A particle in a convex heptagon

The vertices are A(0, 0), B(5, 0), C(7, 1), D(8, 2), E(7, 3), F(1, 3) and G(0, 1). Bound the lowest eigenvalue λ of the continuum −∇² with hard walls.

Bounds are rounded outwards (lower ones down, upper ones up), and mean energies are rounded up. Gaps and errors come from the printed bounds.

Each side has a linear function d that vanishes on it, and a point's distance from it is d/|∇d|.

side | function | length | value at (3, 3/2) | length/distance
AB | d₁ = y | 5 | 3/2 | 10/3
BC | d₂ = 2y + 5 − x | √5 | 5 | 1
CD | d₃ = y + 6 − x | √2 | 9/2 | 4/9
DE | d₄ = 10 − x − y | √2 | 11/2 | 4/11
EF | d₅ = 3 − y | 6 | 3/2 | 4
FG | d₆ = 2x + 1 − y | √5 | 11/2 | 10/11
GA | d₇ = x | 1 | 3 | 1/3

The area is S = 20, the perimeter P = 19.301, and the last column adds up to Q = 10.384. As d₁ + d₅ = 3, the inradius is R ≤ 3/(1 + 1) ≤ 1.500. With j = 2.4048255… the first zero of J₀, the classical inequalities for convex regions give:

name | inequality | bound
Hersch | λ ≥ (π/2R)² | 1.096
Makai | λ ≥ (πP/4S)² | 0.5744
Faber–Krahn | λ ≥ πj²/S | 0.9084
Pólya–Szegő | λ ≤ j²Q/2S | 1.502
Pólya | λ ≤ (πP/2S)² | 2.298

Next, |∇ψ|² = (∂yψ)² + (∂xψ)². The longest chords in these directions are 3×(0, 1) (between F and (1, 0)) and (15/2)×(1, 0) (between D and (1/2, 2)). On a chord t×v, the squared derivative along v costs at least π²/t², so λ ≥ π²(1/9 + 4/225) ≥ 1.272.

Barta's bound is the infimum of −∇²φ/φ for a positive φ. With φ = d₁^0.9 d₂^0.05 d₃^0.55 d₄^0.15 d₅^0.9 d₆^0.3 d₇^0.7 that ratio is

0.09/d₁² + 0.2375/d₂² + 0.495/d₃² + 0.255/d₄² + 0.09/d₅² + 1.05/d₆² + 0.21/d₇² − 0.18/(d₁d₂) − 0.99/(d₁d₃) + 0.27/(d₁d₄) + 1.62/(d₁d₅) + 0.54/(d₁d₆) − 0.165/(d₂d₃) + 0.015/(d₂d₄) + 0.18/(d₂d₅) + 0.12/(d₂d₆) + 0.07/(d₂d₇) + 0.99/(d₃d₅) + 0.99/(d₃d₆) + 0.77/(d₃d₇) − 0.27/(d₄d₅) + 0.09/(d₄d₆) + 0.21/(d₄d₇) − 0.54/(d₅d₆) − 0.84/(d₆d₇).

Exact Bernstein coefficients on 22 triangles show it to be at least 0.956. At (3.4, 1.4), where d = (1.4, 4.4, 4, 5.2, 1.6, 6.4, 3.4), it is 0.9586. This bound is below Hersch's.

Crouzeix–Raviart elements prove λ₂ ≥ 2.05, so Temple's bound is mean − variance/(2.05 − mean). The trial states are d₁d₂d₃d₄d₅d₆d₇ times a polynomial. The mean energy and variance below belong to the polynomial that is best for Temple, and Rayleigh's upper bound has its own.

degree | terms | mean | variance | Temple | Rayleigh | gap/Rayleigh | time
0 | 1 | 1.512 | 0.851 | no bound | 1.512 | – | 10 ms
1 | 3 | 1.458 | 0.508 | 0.599 | 1.427 | 58% | 10 ms
2 | 6 | 1.440 | 0.4758 | 0.660 | 1.390 | 53% | 20 ms
4 | 15 | 1.456 | 0.293 | 0.962 | 1.364 | 29% | 30 ms
6 | 28 | 1.461 | 0.2221 | 1.083 | 1.357 | 20% | 50 ms
8 | 45 | 1.459 | 0.188 | 1.140 | 1.3543 | 16% | 70 ms

Lehmann–Goerisch with 841 quintic finite-element functions gives 1.352481 ≤ λ ≤ 1.352484. Measured from the latter, Temple's error at degree 8 is about 120 times Rayleigh's. At C, with 161.6°, ψ grows as r^1.11, but these polynomials as r².